CO₃²⁹⁺ as a trapezoid, lowest π state: a lower bound from the local energy, built term by term

An electron moves around these fixed nuclei, with positions (x, y, z) in bohr:
  1: charge 6 at (−0.254, 0.292, 0)
  2: charge 8 at (−0.254, −0.208, 0)
  3: charge 8 at (0.181, 0.542, 0)
  4: charge 8 at (0.181, −0.458, 0)
E is the lowest level that is odd in z. In atomic units, without the constant repulsion between the nuclei, H = −∇²/2 + V, where V is the sum over the nuclei of −(charge)/(distance from the nucleus). The lowest such state is χ = z times a positive function, as it has no nodes beyond those that its symmetry forces. Since ∇²χ = 0, ∇²(χf) = χΔf, where Δf = ∇²f + 2∇χ·∇f/χ.
A variational calculation with many Gaussians gives E ≈ −41.51 (computed). The task is to prove a lower bound without a basis set.

Terms that are alike share a coefficient, and are written as sums:
  Σ is over all the nuclei
  Σ_A is over nucleus 1
  Σ_B is over nucleus 2
  Σ_C is over nucleus 3
  Σ_D is over nucleus 4
  Σ_K is over the pair (1, 2), 0.50 apart
  Σ_L is over the pair (1, 3), 0.50 apart
  Σ_M is over the pair (2, 4), 0.50 apart
  Σ_N is over the pair (3, 4), 1.0 apart
Inside a sum, a is the electron's distance from the first nucleus and b from the second. So |∇a| = 1 and Δa = 4/a, and c = ∇a·∇b is the cosine of the angle between the directions to the two nuclei. Also r² = x² + y² + z².

The local energy of φ = χ exp(−S) is
  W = Hφ/φ = V + ΔS/2 − |∇S|²/2.
For any state ψ of this symmetry, integration by parts gives ⟨ψ|H − W|ψ⟩ = ∫|∇ψ − ψ∇φ/φ|²/2 ≥ 0, so E ≥ inf W (Barta's inequality). Here S must be finite inside the region. It may have cusps, but no kink across a surface, which would add a delta function to W. W is concave in the coefficients of S, so optimizing them is a convex problem with one constraint for each configuration, and only a few constraints are active. Adding a multiple of f to S changes W at the rate Δf/2 − ∇S·∇f. It can raise the best bound by at most its coefficient times the sum of these rates, weighted by the active constraints' Lagrange multipliers. Limits are for ε → 0⁺. Where W diverges, the constraint is that its leading coefficient is not negative, and the rates are those of that coefficient. The rates use the printed coefficients. Multipliers and optimized values are only computed. The multipliers add up to 1, apart from those where W diverges, and negligible ones are left out. “Proved” means that W ≥ the bound was verified for all configurations by interval arithmetic on boxes, with 1/r as a coordinate far away, and with each pole bounded through its coefficient. Proved bounds are rounded down, and the gaps and their percentages come from the bounds and E as printed.

Start with S = α Σ_A(a) + β Σ_B(a) + γ Σ_C(a) + δ Σ_D(a), a product of orbitals on all the nuclei. W's poles at the nuclei must not be negative, so α ≥ 3, β ≥ 4, γ ≥ 4 and δ ≥ 4. But far away all the ∇a are parallel, so |∇S|² tends to at least 225, and the best bound is only −225/2. S needs each cusp only near its own nucleus.

Each new term comes from a scan of simple ones, with additive constants sized from the variational calculation. Every candidate in turn is added, with all the coefficients roughly optimized, and one is picked by how close its bound comes to the computed E, with a penalty for a long formula. The other candidates shown are sampled afterwards, favouring those that gain, but leaving out any that beat it or nearly tie. Pairs of the candidates shown are tried too, though some may be skipped. A pair is kept only if it looks clearly better than those tried that include the term picked and have no tiny coefficient. The search also tries dropping a term that it added earlier, or changing any additive constant in it. These tries are reported only when they are adopted.

Round 1. About 410 candidates are tried for a term ηf, including these:
  f = Σ_K(ln(0.5 + (a − b)²)), Δf = Σ_K(8(a − b)/(a(0.5 + (a − b)²)) − 8(a − b)/(b(0.5 + (a − b)²)) + 4(1 − c)/(0.5 + (a − b)²) + 8(a − b)²(c − 1)/(0.5 + (a − b)²)²).
  f = ln(Σ_A(exp(−3a)) + 0.03 Σ_B(exp(−3a)) + Σ_C(exp(−3a)) + Σ_D(exp(−3a))).
  f = Σ_B(√(0.5 + a²)), Δf = Σ_B(5/√(0.5 + a²) − a²/((0.5 + a²)√(0.5 + a²))).
  f = ln(Σ_A(exp(−3a)) + 1.5 Σ_B(exp(−3a)) + Σ_C(exp(−3a)) + Σ_D(exp(−3a))).
  f = Σ_L((a − b)³), Δf = Σ_L(−12a²/b + 48a + 12b²/a − 48b − 12ac + 12bc).
With all the coefficients optimized again:
  f | best η | bound
  Σ_K(ln(0.5 + (a − b)²)) | −1.4 | −66.9
  ln(Σ_A(exp(−3a)) + 0.03 Σ_B(exp(−3a)) + Σ_C(exp(−3a)) + Σ_D(exp(−3a))) | −1.9 | −45.7
  Σ_B(√(0.5 + a²)) | −4.3 | −81.4
  ln(Σ_A(exp(−3a)) + 1.5 Σ_B(exp(−3a)) + Σ_C(exp(−3a)) + Σ_D(exp(−3a))) | −1.6 | −42.4
  Σ_L((a − b)³) | no gain (meaning under about 1% of what is left to gain)
Keep ln(Σ_A(exp(−3a)) + 1.5 Σ_B(exp(−3a)) + Σ_C(exp(−3a)) + Σ_D(exp(−3a))), so that S = α Σ_A(a) + β Σ_B(a) + γ Σ_C(a) + δ Σ_D(a) + η ln(Σ_A(exp(−3a)) + 1.5 Σ_B(exp(−3a)) + Σ_C(exp(−3a)) + Σ_D(exp(−3a))).
With η = −1.64, δ = 0.8, γ = 0.6, β = 0.77 and α = 0.47, E ≥ −42.4 is proved, which leaves a gap of 0.89 to the computed E.
At the optimum, the active constraints are:
  (1) (−0.132, −0.08, 0.334), 0.38 from nucleus 2: multiplier 0.75
  (2) (−0.2, 0.6, 0), 0.31 from nucleus 1: multiplier 0.1
  (3) (0.14, −0.63, 0), 0.18 from nucleus 4: multiplier 0.05
  (4) (−0.21, −0.54, 0), 0.33 from nucleus 2: multiplier 0.04
  (5) (−0.46, −0.32, 0), 0.23 from nucleus 2: multiplier 0.04
  (6) (0.15, 0.7, 0), 0.16 from nucleus 3: multiplier 0.02

Round 2. About 360 candidates are tried for a term ζf, including these:
  f = Σ_C(1/(0.5 + a²)), Δf = Σ_C(8a²/(0.5 + a²)³ − 10/(0.5 + a²)²).
  f = Σ_B(ln(0.5 + a²)), Δf = Σ_B(10/(0.5 + a²) − 4a²/(0.5 + a²)²).
  f = ln(Σ_A(exp(−8a)) + Σ_B(exp(−8a)) + Σ_C(exp(−8a)) + 2 Σ_D(exp(−8a))).
  f = Σ_C(1/(0.1 + a²)), Δf = Σ_C(8a²/(0.1 + a²)³ − 10/(0.1 + a²)²).
  f = x/(0.5 + r²), Δf = 8r²x/(0.5 + r²)³ − 14x/(0.5 + r²)².
  f = Σ_B(1/(0.1 + a²)), Δf = Σ_B(8a²/(0.1 + a²)³ − 10/(0.1 + a²)²).
With all the coefficients optimized again:
  f | rates at (1), (2), (3), (4), (5), (6) | weighted sum | best ζ | bound
  Σ_C(1/(0.5 + a²)) | 0.40, −4.4, 3.9, 3.5, 4.1, −9.6 | 0.17 | no gain
  Σ_B(ln(0.5 + a²)) | 1.5, −4.1, −2.6, 1.8, 2.9, −6.4 | 0.65 | 0.47 | −42.20
  ln(Σ_A(exp(−8a)) + Σ_B(exp(−8a)) + Σ_C(exp(−8a)) + 2 Σ_D(exp(−8a))) | 8.1, 1.7, −37, 4.5, −9.1, −42 | 3.4 | 0.044 | −42.32
  Σ_C(1/(0.1 + a²)) | 3.6, −5.9, 6.7, 6.2, 7.7, −130 | 0.40 | no gain
  x/(0.5 + r²) | 0.73, 1.8, −0.31, 2.0, 5.8, 0.030 | 1.0 | 0.10 | −42.33
  Σ_B(1/(0.1 + a²)) | 16, 12, 24, 15, −16, 10 | 15 | 0.027 | −42.13
Keep Σ_B(1/(0.1 + a²)), so that S = α Σ_A(a) + β Σ_B(a) + γ Σ_C(a) + δ Σ_D(a) + η ln(Σ_A(exp(−3a)) + 1.5 Σ_B(exp(−3a)) + Σ_C(exp(−3a)) + Σ_D(exp(−3a))) + ζ Σ_B(1/(0.1 + a²)).
With ζ = 0.03, η = −1.82, δ = 0.5, γ = 0.78, β = 1.11 and α = 0.08, E ≥ −42.16 is proved, which leaves a gap of 0.65.
At the optimum, the active constraints are:
  (1) (−0.04, −0.05, 0.36), 0.45 from nucleus 2: multiplier 0.51
  (2) (−0.33, 0.61, 0), 0.33 from nucleus 1: multiplier 0.17
  (3) (−0.11, −0.16, 0.2), 0.25 from nucleus 2: multiplier 0.17
  (4) (0.13, −0.68, 0), 0.23 from nucleus 4: multiplier 0.09
  (5) (−0.41, −0.07, 0), 0.21 from nucleus 2: multiplier 0.06

Round 3. About 350 candidates are tried for a term κf, including these:
  f = x/(0.5 + r²)², Δf = 24r²x/(0.5 + r²)⁴ − 28x/(0.5 + r²)³.
  f = x²y²/(0.5 + r²)², Δf = 2x²/(0.5 + r²)² + 2y²/(0.5 + r²)² − 52x²y²/(0.5 + r²)³ + 24r²x²y²/(0.5 + r²)⁴.
  f = ln(Σ(1/(1 + a))), for which, with m for the sum, ∇m = Σ((−1/(1 + a)²)∇a), Δm = Σ(2/(1 + a)³ − 4/(a(1 + a)²)) and Δf = Δm/m − |∇m|²/m².
  f = Σ_L(1/(a² + b²)), Δf = Σ_L(−20/(a² + b²)² + 8a²/(a² + b²)³ + 8b²/(a² + b²)³ + 16abc/(a² + b²)³).
  f = ln(Σ(1/(1 + a)²)), for which, with m for the sum, ∇m = Σ((−2/(1 + a)³)∇a), Δm = Σ(6/(1 + a)⁴ − 8/(a(1 + a)³)) and Δf = Δm/m − |∇m|²/m².
With all the coefficients optimized again:
  f | rates at (1), (2), (3), (4), (5) | weighted sum | best κ | bound
  x/(0.5 + r²)² | −1.9, 0.014, 2.6, 0.71, 15 | 0.44 | no gain
  x²y²/(0.5 + r²)² | 0.011, −1.2, 0.091, 0.22, 0.35 | −0.14 | −0.15 | −42.12
  ln(Σ(1/(1 + a))) | 0.22, 1.2, −1.6, 1.1, −1.4 | 0.059 | 2.1 | −42.03
  Σ_L(1/(a² + b²)) | 5.7, 27, 0.68, 4.4, 3.0 | 8.2 | 0.0047 | −42.10
  ln(Σ(1/(1 + a)²)) | 0.69, 2.3, −3.0, 1.4, −3.2 | 0.17 | 1.1 | −42.02
Keep ln(Σ(1/(1 + a)²)), so that S = α Σ_A(a) + β Σ_B(a) + γ Σ_C(a) + δ Σ_D(a) + η ln(Σ_A(exp(−3a)) + 1.5 Σ_B(exp(−3a)) + Σ_C(exp(−3a)) + Σ_D(exp(−3a))) + ζ Σ_B(1/(0.1 + a²)) + κ ln(Σ(1/(1 + a)²)).
With κ = 1, ζ = 0.018, η = −2.05, δ = 0.8, γ = 0.78, β = 0.96 and α = 0.43, E ≥ −42.05 is proved, which leaves a gap of 0.54.

Round 4. About 350 candidates are tried for a term νf, including these:
  f = ln(Σ_A(exp(−5a)) + Σ_B(exp(−5a)) + 1.5 Σ_C(exp(−5a)) + Σ_D(exp(−5a))).
  f = Σ_N((a − b)⁴), Δf = Σ_N(16(a − b)³/a − 16(a − b)³/b + 24(1 − c)(a − b)²).
  f = (x³ − 3xy²)/(0.5 + r²)², Δf = −44x³/(0.5 + r²)³ + 132xy²/(0.5 + r²)³ + 24r²x³/(0.5 + r²)⁴ − 72r²xy²/(0.5 + r²)⁴.
  f = ln(Σ_A(exp(−4a)) + Σ_B(exp(−4a)) + Σ_C(exp(−4a)) + 0.5 Σ_D(exp(−4a))).
  f = Σ_M((a − b)³), Δf = Σ_M(−12a²/b + 48a + 12b²/a − 48b − 12ac + 12bc).
  f = Σ_L(a/(a + b)), Δf = Σ_L(4/(a(a + b)) − 2(3 + c)/(a + b)² − 4a/(b(a + b)²) + 4a(1 + c)/(a + b)³).
  f = Σ_L(ln(a² + b²)), Δf = Σ_L(20/(a² + b²) − 4a²/(a² + b²)² − 4b²/(a² + b²)² − 8abc/(a² + b²)²).
With all the coefficients optimized again:
  f | best ν | bound
  ln(Σ_A(exp(−5a)) + Σ_B(exp(−5a)) + 1.5 Σ_C(exp(−5a)) + Σ_D(exp(−5a))) | 0.084 | −41.96
  Σ_N((a − b)⁴) | −0.056 | −41.92
  (x³ − 3xy²)/(0.5 + r²)² | −0.0085 | −42.01
  ln(Σ_A(exp(−4a)) + Σ_B(exp(−4a)) + Σ_C(exp(−4a)) + 0.5 Σ_D(exp(−4a))) | 0.11 | −42.00
  Σ_M((a − b)³) | no gain
  Σ_L(a/(a + b)) | −0.24 | −41.99
  Σ_L(ln(a² + b²)) | −0.023 | −42.01
Keep Σ_N((a − b)⁴), so that S = α Σ_A(a) + β Σ_B(a) + γ Σ_C(a) + δ Σ_D(a) + η ln(Σ_A(exp(−3a)) + 1.5 Σ_B(exp(−3a)) + Σ_C(exp(−3a)) + Σ_D(exp(−3a))) + ζ Σ_B(1/(0.1 + a²)) + κ ln(Σ(1/(1 + a)²)) + ν Σ_N((a − b)⁴).
With ν = −0.06, κ = 1.06, ζ = 0.016, η = −2, δ = 0.85, γ = 0.77, β = 1.01 and α = 0.52, E ≥ −41.94 is proved, which leaves a gap of 0.43.
At the optimum, the active constraints are:
  (1) (−0.01, −0.11, 0.38), 0.46 from nucleus 2: multiplier 0.46
  (2) (−0.044, −0.267, 0.227), 0.31 from nucleus 2: multiplier 0.23
  (3) (−0.3, 0.58, 0), 0.29 from nucleus 1: multiplier 0.2
  (4) (−0.39, −0.04, 0), 0.22 from nucleus 2: multiplier 0.06
  (5) (−0.38, −0.3, 0), 0.16 from nucleus 2: multiplier 0.04
  (6) (0, −1/ε, 0.1/ε), far away: multiplier 0.01

Round 5. About 340 candidates are tried for a term τf, including these:
  f = Σ_M((a − b)⁴), Δf = Σ_M(16(a − b)³/a − 16(a − b)³/b + 24(1 − c)(a − b)²).
  f = xy/(0.1 + r²), Δf = 8r²xy/(0.1 + r²)³ − 18xy/(0.1 + r²)².
  f = ln(Σ_A(exp(−3a)) + Σ_B(exp(−3a)) + 0.2 Σ_C(exp(−3a)) + Σ_D(exp(−3a))).
  f = Σ_L((a − b)³).
  f = ln(Σ_A(exp(−2a)) + Σ_B(exp(−2a)) + 0.2 Σ_C(exp(−2a)) + Σ_D(exp(−2a))).
  f = xy/(0.5 + r²), Δf = 8r²xy/(0.5 + r²)³ − 18xy/(0.5 + r²)².
  f = Σ_M(ln(a² + b²)), Δf = Σ_M(20/(a² + b²) − 4a²/(a² + b²)² − 4b²/(a² + b²)² − 8abc/(a² + b²)²).
With all the coefficients optimized again:
  f | rates at (1), (2), (3), (4), (5), (6) | weighted sum | best τ | bound
  Σ_M((a − b)⁴) | 0.047, 0.043, −0.14, −3.2, −1.3, 0 | −0.24 | −0.048 | −41.92
  xy/(0.1 + r²) | 0.50, −0.036, 5.0, 0.52, −8.9, 0 | 0.90 | 0.064 | −41.89
  ln(Σ_A(exp(−3a)) + Σ_B(exp(−3a)) + 0.2 Σ_C(exp(−3a)) + Σ_D(exp(−3a))) | 2.9, −4.9, 0.91, −10, −10, 27 | −0.34 | −0.39 | −41.86
  Σ_L((a − b)³) | −0.32, −0.26, −0.86, 2.8, 1.1, 0 | −0.17 | −0.095 | −41.91
  ln(Σ_A(exp(−2a)) + Σ_B(exp(−2a)) + 0.2 Σ_C(exp(−2a)) + Σ_D(exp(−2a))) | 1.5, −3.6, 1.6, −6.6, −5.1, 18 | −0.24 | −0.68 | −41.83
  xy/(0.5 + r²) | 0.20, 0.17, 3.5, 0.33, −4.4, 0 | 0.67 | 0.12 | −41.88
  Σ_M(ln(a² + b²)) | −2.4, 19, −9.0, −1.7, 1.5, 0 | 1.4 | 0.0070 | −41.92
Keep ln(Σ_A(exp(−2a)) + Σ_B(exp(−2a)) + 0.2 Σ_C(exp(−2a)) + Σ_D(exp(−2a))), so that S = α Σ_A(a) + β Σ_B(a) + γ Σ_C(a) + δ Σ_D(a) + η ln(Σ_A(exp(−3a)) + 1.5 Σ_B(exp(−3a)) + Σ_C(exp(−3a)) + Σ_D(exp(−3a))) + ζ Σ_B(1/(0.1 + a²)) + κ ln(Σ(1/(1 + a)²)) + ν Σ_N((a − b)⁴) + τ ln(Σ_A(exp(−2a)) + Σ_B(exp(−2a)) + 0.2 Σ_C(exp(−2a)) + Σ_D(exp(−2a))).
With τ = −0.7, ν = −0.06, κ = 1, ζ = 0.02, η = −1.63, δ = 0.55, γ = 0.97, β = 1.197 and α = 0.112, E ≥ −41.85 is proved, which leaves a gap of 0.34.

So far, S = 0.112 Σ_A(a) + 1.197 Σ_B(a) + 0.97 Σ_C(a) + 0.55 Σ_D(a) − 1.63 ln(Σ_A(exp(−3a)) + 1.5 Σ_B(exp(−3a)) + Σ_C(exp(−3a)) + Σ_D(exp(−3a))) + 0.02 Σ_B(1/(0.1 + a²)) + ln(Σ(1/(1 + a)²)) − 0.06 Σ_N((a − b)⁴) − 0.7 ln(Σ_A(exp(−2a)) + Σ_B(exp(−2a)) + 0.2 Σ_C(exp(−2a)) + Σ_D(exp(−2a)))
gives E ≥ −41.85. The gap is 0.82% of the binding energy, −E.

The search went further. Those steps are left out, as each gained little or was not proved, but they did lead to a better bound. The best one proved is E ≥ −41.8, which leaves a gap of 0.29, and comes from
  S = 0.004 Σ_A(a) + 1.142 Σ_B(a) + 0.97 Σ_C(a) + 0.46 Σ_D(a) − 1.7 ln(Σ_A(exp(−3a)) + 1.5 Σ_B(exp(−3a)) + Σ_C(exp(−3a)) + Σ_D(exp(−3a))) + 0.021 Σ_B(1/(0.1 + a²)) + ln(Σ(1/(1 + a)²)) − 0.05 Σ_N((a − b)⁴) − 0.8 ln(Σ_A(exp(−2a)) + Σ_B(exp(−2a)) + 0.2 Σ_C(exp(−2a)) + Σ_D(exp(−2a))) + 0.02 ln(Σ_A(exp(−8a)) + Σ_B(exp(−8a)) + 2 Σ_C(exp(−8a)) + Σ_D(exp(−8a))).